Rabi-coupled bosons on the body-centred cubic lattice at filling 1/2

Each site of the infinite body-centred cubic lattice holds any number of bosons a and b, with n = n_a + n_b. A site has 8 neighbours.
H = −Σ_⟨ij⟩ K_ij + Σ u_i, with K_ij = a_i†a_j + b_i†b_j + h.c. and u = 30n_a(n_a − 1) + 30n_b(n_b − 1) + 30n_a n_b − 6(a†b + b†a).
Bound e, the lowest energy per site at mean density ⟨n⟩ = 1/2.

Bounds and percentage ranges are rounded outwards (lower ends down, upper ends up). Gaps and other percentages come from the printed numbers.

Anderson's bound writes H as a sum of overlapping cluster Hamiltonians h, each at least its lowest level. A chemical potential handles the density: replacing u by v = u + 3.5n shifts e by 1.75. Each h conserves N = Σ n, so small N can be diagonalized (levels at or near the minimum are rounded down, to certified floors). For the tail of large N, h is bounded by a sum of one-site floors, since ±K_ij ≤ n_i + n_j, and minimizing over the composition, with a†b + b†a ≤ n, gives u ≥ (45/2)n² − 36n.
A bond has h = −K₁₂ + (1/8)(v₁ + v₂). On |b, b⟩, |a, b⟩, |a, a⟩, |b², 0⟩, |ab, 0⟩, |a², 0⟩ (symmetrized) it is [7/8, −¾√2, 0, −2, 0, 0; −¾√2, 7/8, −¾√2, 0, −2, 0; 0, −¾√2, 7/8, 0, 0, −2; −2, 0, 0, 67/8, −¾√2, 0; 0, −2, 0, −¾√2, 37/8, −¾√2; 0, 0, −2, 0, −¾√2, 67/8]. For N = 0…2 the lowest levels are 0, −1.3126, −1.306. For whole n the floor is 2.8125n² − 5.0625n ≥ 3.4n − 5.675 on each end, so h ≥ 3.4N − 11.35, which is at least −1.15 from N = 3 on. So e ≥ −1.75 + 4 × (−1.3126) ≥ −7.001.

For the star of bonds around a site, let h be 0.52u + 3.97n at the centre, plus the mean of 0.48u + 3.71n − 4K over its 8 neighbours. For N = 0…7 the lowest levels are 0, −0.986, −1.444, −1.704, −1.8239, −1.821, −1.696, −1.432, and none is below −0.978 from there to N = 15. For whole n the floor is 11.7n² − 18.75n ≥ 2n − 9.05 on the centre and 1.35n² − 2.19625n ≥ 2n − 2.9925 on each of 8 tips, so h ≥ 2N − 32.99, which is at least −0.99 from N = 16 on. The stars add up to H with u replaced by u + 7.68n, so e ≥ −3.84 − 1.8239 ≥ −5.664.

Trial states bound e from above. The best Gutzwiller product of one-site states that was found has probabilities P(0), P(1), … ≈ 0.510, 0.481, 0.009, <0.001, … with |⟨a⟩| = 0.42 and |⟨b⟩| = 0.42. From its unrounded amplitudes, on-site energy −2.6158 and hopping −2.7806 give e ≤ −5.396. Products of clusters of 2 sites, holding 1/8 of the bonds, give −5.405. Those of 4 sites, holding 1/4 of the bonds, give −5.414.

In the table, a cluster's bonds first have equal weights within a class, each with its share of its ends. Then each u, n and bond gets its own weight. The chemical potential is optimized for every entry. Sectors up to the listed N are certified one by one, on symmetric states, which hold the lowest level by Perron–Frobenius. Gaps from the reweighted bounds to −5.414 are relative to T = 2.79, the size of the hopping energy in the cluster product.
clusters | sites | N ≤ | states in the largest sector | e ≥ (equal) | e ≥ (reweighted) | gap | seconds
bonds | 2 | 18 | 670 | −7.001 | −7.001 | 57% | 0.3
pairs of adjacent bonds | 3 | 5 | 136 | −6.150 | −6.149 | 26% | 0.1
4-rings | 4, 4 | 6 | 269 | −6.137 | −6.137 | 26% | 0.2
stars | 9 | 16 | 330996 | −5.664 | −5.663 | 8.9% | 220

For the stars, leaving the weights of n or of u unoptimized gives −5.664 or −5.663. With all weights free, also making equivalent sites agree on every P(n) up to n = 4 adds nothing visible. At the reweighted optimum (−5.663) the 9-site cluster has N = 4 and 5 with weights 0.50 and 0.50, and P(n) ≈ 0.509, 0.483, 0.008, <0.001, … on a site of degree 8, against 0.510, 0.481, 0.009, <0.001, … in the cluster product. Thus −5.663 ≤ e ≤ −5.414, and the Gutzwiller bound is too high by 0.64% to 9.6% of T.

With the hopping scaled by s, using reweighted 4-rings:
s | e ≥ | Gutzwiller e ≤
1/4 | −3.730 | −3.524
1/2 | −4.501 | −4.099
3/4 | −5.305 | −4.723
5/4 | −6.992 | −6.112
3/2 | −7.867 | −6.866
2 | −9.661 | −8.464
As e is concave in s, the true hopping energy at s = 1 is at least (−9.661 + 5.414)/1 = −4.247 and at most (−5.414 + 3.73)/0.75 < −2.245.